Temple and Schur bounds for Fe₄ as a sulfide-bridged cubane

Sites 1, 3 are Fe²⁺ (s = 2); sites 2, 4 are Fe³⁺ (s = 5/2). H = Σ J Sᵢ·Sⱼ over 6 bonds (model values, cm⁻¹):
J = 250 on 2–4
J = 220 on 2–3
J = 200 on 1–2, 1–4, 3–4
J = 100 on 1–3
Bound E(S), the lowest energy of total spin S, and find the ground state's spin.

Bounds are rounded outwards (lower ones down, upper ones up), and the squared elements w and the terms of Schur's sum are rounded up. Errors and differences come from the printed numbers.

With S(…) summing spins, H is H₀ = 100 S₁·S₃ + 250 S₂·S₄ + 200 S(1,3)·S(2,4) plus V = 20 S₂·S₃. If S(1,3) and S(2,4) have spins a and b, H₀ has Kambe's levels ε = −50 a(a+1) + 25 b(b+1) + 100 S(S+1) − 2787.5. Also 20 S₂·S₃ ≥ −20×2×(5/2 + 1) = −140.

By Weyl, a sector's nth level is at least its nth ε − 140; ρ is this bound for n = 2. Its first Kambe state has ⟨H⟩ = η ≥ E, where each bond of V adds J × projection factors × the dot product of the groups it joins. V's squared elements w to other states follow from 6j symbols, and only nonzero ones are listed. Temple gives E ≥ η − Σw/(ρ − η) if η < ρ. The Schur complement gives E ≥ L if L < ρ and Σ w/(ε − 140 − L) ≤ η − L.

S = 0, 5 multiplets: (a, b) = (4, 4) at ε = −3287.5, (3, 3) at −3087.5, (2, 2) at −2937.5, (1, 1) at −2837.5, …
  η = −3287.5 + 20×(1/2)×(1/2)×(−20) = −3387.5, and ρ = −3227.5.
  To (3, 3) at −3087.5: w = 20²×20/7 < 1142.9
  Temple: E ≥ −3387.5 − 1142.9/160 ≥ −3394.65.
  Schur: L = −3394.35 works, as 1142.9/166.85 ≤ 6.8499 ≤ 6.85.

S = 1, 13 multiplets: (a, b) = (4, 3) at ε = −3287.5, (4, 4) at −3087.5, (3, 2) at −3037.5, (3, 3) at −2887.5, …
  η = −3287.5 + 20×(1/2)×(1/2)×(−15) = −3362.5, and ρ = −3227.5.
  To (4, 4) at −3087.5: w = 20²×25/36 < 277.8
  To (3, 2) at −3037.5: w = 20²×729/196 < 1488
  To (3, 3) at −2887.5: w = 20²×27/112 < 96.43
  To (3, 4) at −2687.5: w = 20²×5/1764 < 1.134
  Temple: E ≥ −3362.5 − 1863.364/135 ≥ −3376.31.
  Schur: L = −3372.34 works, as 277.8/144.84 + 1488/194.84 + 96.43/344.84 + 1.134/544.84 ≤ 1.918 + 7.638 + 0.28 + 0.003 = 9.839 ≤ 9.84.

Diagonalization certifies −3392.2994 ≤ E(0) ≤ −3392.2993. Errors from that upper end, relative to η − E ≈ −3387.5 + 3392.2993 = 4.7993, with Schur and Ritz keeping the lowest Kambe states exactly:
  Weyl: ≥ −3427.5 (733%)
  Temple: ≥ −3394.65 (49%)
  1 state: ≥ −3394.35 (43%), ≤ −3387.5 (100%)
  2 states: ≥ −3392.343 (0.91%), ≤ −3392.17 (2.7%)
  3 states: ≥ −3392.3001 (0.017%), ≤ −3392.2966 (0.056%)
Second-order perturbation theory, −3387.5 − 1142.9/200 ≈ −3393.21, is too low by 19% of η − E.

For other spins Weyl gives E(2) ≥ −3177.5 from (4, 2), E(3) ≥ −2677.5 from (4, 1), E(4) ≥ −1927.5 from (4, 0), and no less for the rest. So S = 0 is lowest, by between −3372.34 + 3392.2993 = 19.9593 and −3362.5 + 3392.2994 = 29.7994 cm⁻¹.